Weighted clusters for the spin-1 Heisenberg model on the J₁–J₂–J₃ honeycomb lattice, J = (1, 1, 0.4)

Spins 1 sit on the infinite J₁–J₂–J₃ honeycomb lattice. Its 2D cell has two sites (A1, A2), and A2(−1,0) is A2 shifted by (−1,0) cells. Each cell's twelve bonds form three symmetry classes:
class 1, J₁ = 1: A1–A2, A1–A2(−1,0), A1–A2(0,−1) (first neighbours, making a connected net)
class 2, J₂ = 1: A1–A1(1,0), A1–A1(0,1), A1–A1(1,−1), A2–A2(1,0), A2–A2(0,1), A2–A2(1,−1) (second neighbours, making separate nets)
class 3, J₃ = 0.4: A1–A2(1,−1), A1–A2(−1,1), A1–A2(−1,−1) (third neighbours, making separate nets)
H = Σ J Sᵢ·Sⱼ counts each bond once, with ħ = 1. Bound the ground-state energy per site, e.

Bounds are rounded outwards (lower ones down, upper ones up), and a tiny safety margin can shift even round values. Unless stated otherwise, gaps and percentages come from the printed numbers.

Let c₁, c₂, c₃ be the means of ⟨S·S⟩ over each class. Then e = 1.5 c₁ + 3c₂ + 0.6 c₃. Adding angular momenta shows 3c₂ ≥ −3 on a triangle (A1, A1(1,0), A1(1,−1)), 3c₁ + 3c₂ ≥ −4 on a tetrahedron (A1, A2, A1(1,0), A1(0,1)) and 6c₁ + 6c₂ + 3c₃ ≥ −6 on a 6-site simplex (A1, A2, A1(1,0), A2(0,−1), A1(1,−1), A2(1,−1)). Multiplying by 0.5, 0.1 and 0.2 and summing gives e ≥ −3.1000.

Any state bounds e from above. These repeat a unit along the given cell vectors, perhaps with commuting or disjoint gates on top, so that interval arithmetic can evaluate them on the infinite lattice.
optimized unit | repeated by | e ≤
six unentangled spins | (1,1) (1,−2) | −1.5 + 10⁻⁶
six spins with 36 commuting gates exp(−iθSᶻSᶻ), one a bond, in local axes | (1,1) (1,−2) | −1.7838
one 10-site and one 8-site cluster | (4,−5) (1,1) | −1.6951
one 10-site and one 8-site cluster joined by six 3-site gates | (4,−5) (1,1) | −1.7877

For Anderson's cluster bound, spread one cell's total couplings, 3 for c₁, 6 for c₂ and 1.2 for c₃, over the matching terms in a cluster, to make an operator W. Averaged over its symmetry copies, ⟨W⟩ = 2e in the ground state, so e ≥ λ/2 for its lowest eigenvalue λ. The weights can be tuned, and other terms added with weights that cancel over equivalent places, since neither changes that average. These are six of 49 clusters tried with tuned weights, each the best trade-off of bound and simplicity in its size range, except III, picked as a weaker contrast:
I, A1 with three of its twelve neighbours: A1, A2(−1,−1), A2(−1,0), A2(0,−1)
II, A1 with four of its twelve neighbours: A1, A2, A2(−1,0), A2(0,−1), A2(−1,−1)
III, a 6-site simplex: A1, A2, A1(1,0), A2(0,−1), A1(1,−1), A2(1,−1)
IV, A1 with six of its twelve neighbours: A1, A2, A2(−1,0), A2(0,−1), A2(−1,−1), A1(−1,0), A1(0,−1)
V, a triangle with five of its 16 neighbours: A1, A2, A1(1,0), A1(0,1), A2(0,1), A2(−1,1), A2(1,0), A2(−1,0)
VI, A1 with nine of its twelve neighbours: A1, A2, A2(−1,0), A2(0,−1), A1(1,0), A1(−1,0), A1(0,1), A1(0,−1), A1(1,−1), A1(−1,1)

The table has certified lower bounds on e, with the number of free weights in brackets. The gap is from a row's best bound to the best trial state's energy, relative to that energy's magnitude, 1.7877.
cluster | sites | bonds by class | equal weights | tuned weights | added pair terms | added four-site terms | gap | seconds
I | 4 | 2+3+1 | −3.6501 | −3.4001 (1) | −3.4001 (2) | none free | 90% | <0.1
II | 5 | 3+5+1 | −3.5533 | −3.0161 (3) | −3.0017 (6) | −2.9942 (7) | 67% | 0.2
III | 6 | 6+6+3 | −3.0278 | none free | none free | none free | 69% | 0.1
IV | 7 | 7+8+3 | −3.0849 | −2.5302 (8) | −2.4734 (16) | −2.4228 (34) | 36% | 1
V | 8 | 7+10+4 | −2.8583 | −2.4514 (9) | −2.4345 (20) | −2.4080 (53) | 35% | 3
VI | 10 | 9+15+6 | −2.6748 | −2.2340 (4) | −2.2321 (8) | not run | 25% | 30
On VI, tuned weights close 50% of the gap from −2.6748 and added pair terms 0.21%. The 5 sites of II beat the 6 of III by 0.0336.

Number the sites of VI from 1 to 10. Each row's terms share its weight evenly.
for | terms | equal weight | mean in a ground state of that W | tuned weight
c₁ | 1–2, 1–3, 1–4 | 1 | −0.033 | 1.72
c₁ | 2–5, 2–7, 3–6, 3–10, 4–8, 4–9 | 2 | −0.165 | 1.28
c₂ | 1–5, 1–6, 1–7, 1–8, 1–9, 1–10 | 2.4 | −0.317 | 4.14
c₂ | 2–3, 2–4, 3–4 | 1.2 | −0.941 | 0.31
c₂ | 5–7, 6–10, 8–9 | 1.2 | −1.293 | 0.6
c₂ | 5–9, 6–8, 7–10 | 1.2 | −1.207 | 0.95
c₃ | 2–9, 2–10, 3–7, 3–8, 4–5, 4–6 | 1.2 | −0.081 | 1.2
Equal weights let c₂ be −1.293 on 5–7 but −0.317 on the equivalent 1–5. Tuning gives these two terms the weights 0.20 and 0.69, and both means become −0.607 in a mixture of the tuned W's lowest states. For total Sᶻ = 0, 1, 2, 3, 4, W's lowest levels are −4.4685, −4.4685, −4.4685, −4.4636, −4.3120, and no other sector goes below the least of them. With these rounded weights, interval Cholesky factorization proves W ≥ −4.4686, so e ≥ −2.2343. The table's −2.2340 comes from a separate certificate, with the weights tuned to seven decimals.

That optimum still tells apart operators that the lattice makes equivalent. Added terms equalize the sets (a) and (b) in turn.
set | added terms | mean just before its turn | weight
(a) | (S·S)² on 1–5, 1–6, 1–7, 1–8, 1–9, 1–10 | 1.617 | 0.004
(a) | (S·S)² on 2–3, 2–4, 3–4 | 1.476 | −0.02
(a) | (S·S)² on 5–7, 6–10, 8–9 | 1.589 | 0.003
(a) | (S·S)² on 5–9, 6–8, 7–10 | 1.696 | 0.013
(b) | (S·S)² on 1–2, 1–3, 1–4 | 1.427 | 0.052
(b) | (S·S)² on 2–5, 2–7, 3–6, 3–10, 4–8, 4–9 | 1.347 | −0.052
The seven earlier weights are now 1.754, 1.246, 4.128, 0.307, 0.599, 0.966, 1.2. With this rounding, W ≥ −4.4644, so e ≥ −2.2322, a gain of 0.0021. With unrounded weights, the two steps bring 55% and 45% of the gain. The table's −2.2321 comes from a separate certificate, with the weights tuned to seven decimals.

The best lower bound is the table's entry for VI with added pair terms, whose certificate isn't printed. So −2.2321 ≤ e ≤ −1.7877, which is 0.2877 to 0.7321 below the unentangled state's −1.5.
uncertified mean | optimum of cluster VI | best trial state | difference × coefficient in e
c₁ | −0.1176 | −0.0840 | 0.0504
c₂ | −0.6066 | −0.5576 | 0.1470
c₃ | −0.3930 | 0.0183 | 0.2468
The last column adds up to 0.4442, which differs from cluster VI's gap of 0.4444 owing to rounding.

Retuning cluster V, without added terms, at other values of J₂ gives these bounds, beside its uncertified means:
J₂ | e ≥ | c₁ | c₂ | c₃
0.25 | −1.7989 | −1.25 | 0.92 | −1.03
0.5 | −1.5686 | −0.49 | −0.40 | −0.40
0.75 | −1.9467 | −0.20 | −0.63 | −0.37
1.25 | −2.9882 | −0.03 | −0.73 | −0.37
1.5 | −3.5377 | −0.02 | −0.74 | −0.32
2 | −4.6531 | −0.01 | −0.75 | −0.25
Used as a trial state at another J₂, the original ground state has energy e + (3c₂)(J₂ − 1), which can't be below that row's bound. Since e ≤ −1.7877, J₂ = 2 gives c₂ ≥ (−4.6531 + 1.7877)/3 ≥ −0.956 and J₂ = 0.5 gives c₂ ≤ (−1.5686 + 1.7877)/(−1.5) ≤ −0.146.